Weighted Anderson clusters for the spin-(½, 1, 2, ½) Heisenberg chain of linked three-pointed stars

Each cell n ∈ ℤ has spins aₙ, bₙ, cₙ and dₙ of lengths ½, 1, 2 and ½ (ħ = 1), and

H = Σₙ [−aₙ·bₙ − bₙ·cₙ − bₙ·dₙ + 0.5 dₙ·aₙ₊₁].

Bound the ground-state energy per cell, e, by sharing each coupling among its copies in a finite cluster, equally and then optimally.

Gaps and percentage ranges come from the printed, rounded bounds, and the ranges are rounded outwards (lower ends down, upper ends up).

If the translates of K add up to H, then e is at least K's lowest level. All bounds are verified and rounded outwards. On the consecutive sites b₁, c₁, d₁, a₂, b₂ (written b₁…b₂), equal shares give

K = −a₂·b₂ − b₁·c₁ − b₁·d₁ + (1/2) d₁·a₂.

The lowest sectors of K begin at −3.190 for total spin 2 (10 multiplets), −3.132 for 3 (8), −3.039 for 4 (4) and −2.875 for 5 (1). So e ≥ −3.190.

On a₁…b₂, equal shares give

K = −(1/2) (a₁·b₁ + a₂·b₂) − b₁·c₁ − b₁·d₁ + (1/2) d₁·a₂.

The lowest sectors of K begin at −3.194 for total spin 5/2 (18 multiplets), −3.140 for 7/2 (12), −3.054 for 9/2 (5) and −2.875 for 11/2 (1). So e ≥ −3.194.

The lowest multiplet has ⟨a₁·b₁⟩ = 0.499 and ⟨a₂·b₂⟩ = 0.480. To first order, moving part of a negative coupling to a copy with a lower mean raises the level. Optimizing and rounding gives

K = −0.1 a₁·b₁ − 0.9 a₂·b₂ − b₁·c₁ − b₁·d₁ + 0.5 d₁·a₂.

The lowest sectors of K begin at −3.077 for total spin 3/2, −3.1884 for 5/2, −3.130 for 7/2 and −3.039 for 9/2. So e ≥ −3.189.

Matrix-product states of bond dimension χ give e ≤ −3.160 (χ = 2), −3.166 (χ = 4), −3.169 (χ = 8), −3.1698 (χ = 16) and −3.1700 (χ = 32 to 48). For 9 of the 19 clusters tried, picked by their results, the table has the lower bound with equal shares, that level's total spin, and the bound with optimized shares. A gap is the distance to −3.1700 as a fraction of |e| ≈ 3.1700.

cluster | spins | states | equal shares | total spin | gap | optimized | gap | time
b₁…b₂ | 5 | 180 | −3.190 | 2 | 0.63% | −3.190 | 0.63% | 0.02 s
d₁…a₃ | 6 | 240 | −3.186 | 3 | 0.50% | −3.186 | 0.50% | 0.02 s
a₁…b₂ | 6 | 360 | −3.194 | 5/2 | 0.76% | −3.189 | 0.60% | 0.04 s
c₁…d₂ | 6 | 600 | −3.210 | degenerate | 1.3% | −3.210 | 1.3% | 0.02 s
b₁…c₂ | 6 | 900 | −3.189 | 0 | 0.60% | −3.189 | 0.60% | 0.03 s
d₁…b₃ | 7 | 720 | −3.193 | 2 | 0.73% | −3.185 | 0.47% | 0.09 s
c₁…b₃ | 8 | 3600 | −3.193 | degenerate | 0.73% | −3.185 | 0.47% | 0.3 s
b₁…b₃ | 9 | 10800 | −3.182 | 1 | 0.38% | −3.181 | 0.35% | 0.9 s
a₁…b₃ | 10 | 21600 | −3.186 | 3/2 | 0.50% | −3.1796 | 0.30% | 2 s

So −3.1796 ≤ e ≤ −3.1700. The lower bound comes from the row a₁…b₃, whose shares are listed below. The cluster c₁…d₂, which cuts b₁·c₁, b₁·d₁ on the left and d₂·a₃ on the right, leaves an optimized gap of 0.0400, which is 2.5 times the 0.0160 of d₁…a₃, which cuts b₁·d₁ on the left and a₃·b₃ on the right. On d₁…b₃ optimizing gains 0.008. With the rest kept equal, reweighting aₙ·bₙ alone recovers 97% of the unrounded gain; dₙ·aₙ₊₁ alone, 96% (separate gains need not add up).

On a₁…b₃, the rounded shares below, listed from left to right, prove e ≥ −3.1796. At the optimum, some state of the lowest level gives all copies of a term one mean. The means are uncertified.

term | copies' means at equal shares | new shares | common mean at the optimum | trial state
aₙ·bₙ | 0.50, 0.48, 0.48 | −0.02, −0.82, −0.16 | 0.486 | 0.485
bₙ·cₙ | 2.00, 2.00 | −0.35, −0.65 | 1.999 | 1.999
bₙ·dₙ | 0.48, 0.48 | −0.56, −0.44 | 0.486 | 0.485
dₙ·aₙ₊₁ | −0.43, −0.44 | 0.35, 0.15 | −0.418 | −0.403

The classical energy is −3.125, so fluctuations deepen it by 1.4 to 1.8%. Linear spin-wave theory gives −3.1616, above [−3.1796, −3.1700].

With coupling J on dₙ·aₙ₊₁, the cluster a₁…b₂ has these rounded best shares. The upper bounds use χ ≤ 16.

J | equal-share bound | shares of aₙ·bₙ | e ≥ | e ≤
0.25 | −3.088 | −0.1, −0.9 | −3.0867 | −3.0768
0.75 | −3.315 | 0, −1 | −3.304 | −3.277
1 | −3.448 | 0, −1 | −3.428 | −3.396
1.5 | −3.740 | 0, −1 | −3.700 | −3.665